Saturation field of competing exchange on an eight-coordinated trigonal net, J = (1, −1)

Spins 1/2 sit on an infinite eight-coordinated trigonal net. Its 3D cell has three sites (A1 to A3), and A2(−1,0,0) is A2 shifted by (−1,0,0) cells. Each cell's twelve bonds form two symmetry classes:
class 1, J₁ = 1: A1–A2(−1,0,0), A1–A2(1,−1,1), A1–A3, A1–A3(−1,−1,0), A2–A3(−1,0,0), A2–A3(0,0,−1) (making separate nets)
class 2, J₂ = −1: A1–A2, A1–A2(0,−1,1), A1–A3(−1,0,0), A1–A3(0,−1,0), A2–A3, A2–A3(−1,0,−1) (making a connected net)
H = Σ J Sᵢ·Sⱼ − h Σ Sᶻᵢ counts each bond once, with ħ = 1. Bound h*, the least h at which the fully polarized state is a ground state.

Bounds are rounded outwards (lower ones down, upper ones up). Gaps and percentages come from the printed bounds.

Let p₁, p₂ average the singlet projector Π = 1/4 − S·S by class, and n average ν = 1/2 − Sᶻ. A cell's energy exceeds the polarized state's by −6p₁ + 6p₂ + 3hn. Since 0 ≤ Πᵢⱼ ≤ νᵢ + νⱼ, and the antiferromagnetic couplings sum to 4 at A1, h* ≤ 4.

Give a magnon, or one flipped spin, the amplitudes u = 1, 1, 0 on A1, A2, A3, changing sign with each step along the first axis. A bond's Π is then (Δu)²/2, and by class Σ(Δu)² is 4 × 1² + 2 × 2² = 12 and 4 × 1² = 4. So h* ≥ (12 − 4)/(2 × 2) = 2.

Each of these optimized states lies below the polarized one for h under its entry, by interval arithmetic.
state | h* ≥
one magnon, with Bloch phases (133°, −76°, 75°) per cell | 2.249
15 unentangled spins, repeated by (2,0,1) (2,−1,0) (1,1,−1), with n = 0.06 | 2.095
one 15-site cluster, repeated by (2,0,1) (2,−1,0) (1,1,−1), with n = 0.09 | 2.098
one 15-site cluster joined by five 3-site gates, repeated by (2,0,1) (2,−1,0) (1,1,−1), with n = 0.11 | 2.104
A search for compact bound states of two, three or four magnons found none that beats one magnon.

Spread the coefficients of −6p₁ + 6p₂ + 3hn over a cluster to make an operator W, perhaps with added terms whose weights cancel over equivalent places. If W ≥ 0, then summing its symmetry copies shows that no state lies below the polarized one, so h* ≤ h. Here are six of 50 clusters tried with tuned weights, each the best trade-off of bound and simplicity in its size range, except IV, picked as a weaker contrast:
I, a triangle with two of its 16 neighbours: A1, A2, A3, A1(1,0,0), A3(−1,0,0)
II, a triangle with four of its 16 neighbours: A1, A2, A3, A1(1,0,0), A3(−1,0,0), A1(0,1,0), A3(0,−1,0)
III, a triangle with six of its 16 neighbours: A1, A2, A3, A1(1,0,0), A3(−1,0,0), A2(1,0,0), A2(−1,0,0), A1(0,1,−1), A3(−1,0,−1)
IV, A1 with its eight neighbours: A1, A2, A3(−1,0,0), A3(0,−1,0), A2(0,−1,1), A3, A2(−1,0,0), A3(−1,−1,0), A2(1,−1,1)
V, A1 with its eight neighbours and two further sites: A1, A2, A3(−1,0,0), A3(0,−1,0), A2(0,−1,1), A1(1,0,0), A1(−1,0,0), A3, A2(−1,0,0), A3(−1,−1,0), A2(1,−1,1)
VI, a class-2 bond with ten of its twelve neighbours and two further sites: A1, A2, A3, A3(−1,0,0), A1(1,0,0), A2(−1,0,0), A3(0,−1,0), A3(−1,0,−1), A1(−1,1,−1), A2(1,−1,1), A1(0,1,−1), A2(0,−1,1), A1(−1,0,0), A2(1,0,0)
The table has the best h at which a search by Newton's method certified each, to 0.001, with the number of free weights in brackets.
cluster | sites | equal weights | tuned weights | added pair terms | added three-site terms | gap relative to 2.249 | seconds
I | 5 | 3.038 | 2.739 (4) | 2.737 (8) | 2.733 (16) | 22% | 0.7
II | 7 | 3.533 | 2.600 (7) | 2.566 (15) | 2.504 (34) | 11% | 3
III | 9 | 3.178 | 2.505 (11) | 2.461 (31) | 2.420 (106) | 7.6% | 16
IV | 9 | 4.174 | 2.552 (4) | 2.514 (10) | 2.427 (22) | 7.9% | 5
V | 11 | 3.163 | 2.461 (7) | 2.414 (21) | 2.366 (75) | 5.2% | 21
VI | 14 | 2.903 | 2.425 (19) | 2.375 (79) | not run | 5.6% | 58

At h = 2.47, number the sites of V from 1 to 11 and share out these weights evenly:
Π, class 1, total −6: −1.6 over 1–8, 1–9, 1–10, 1–11; −2.1 over 2–3, 4–5; −2.3 over 2–6, 3–7, 4–6, 5–7
Π, class 2, total 6: 3.4 over 1–2, 1–3, 1–4, 1–5; 1.8 over 2–8, 3–9, 4–11, 5–10; 0.8 over 6–8, 6–11, 7–9, 7–10
ν, total 7.41: 0.6 over 1; 4.4 over 2, 3, 4, 5; 1.7 over 6, 7; 0.71 over 8, 9, 10, 11
With 1 to 6 flipped spins, W's lowest levels are 0.013, 0.0026, 0.017, 0.17, 0.33, 0.51, and no other sector of flipped spins goes below the least of them. Interval Cholesky factorization proves W ≥ 0.0026 outside the polarized state, where it vanishes, so h* ≤ 2.47. The table's 2.461 comes from a separate certificate at that h, with the weights tuned to seven decimals.

The best upper bound is the table's entry for V with added three-site terms, whose certificate isn't printed. So 2.249 ≤ h* ≤ 2.366. Cluster V closes 93% of the distance from 4 to 2.249. No state tried beats the single magnon's 2.249, but the bounds leave room for one.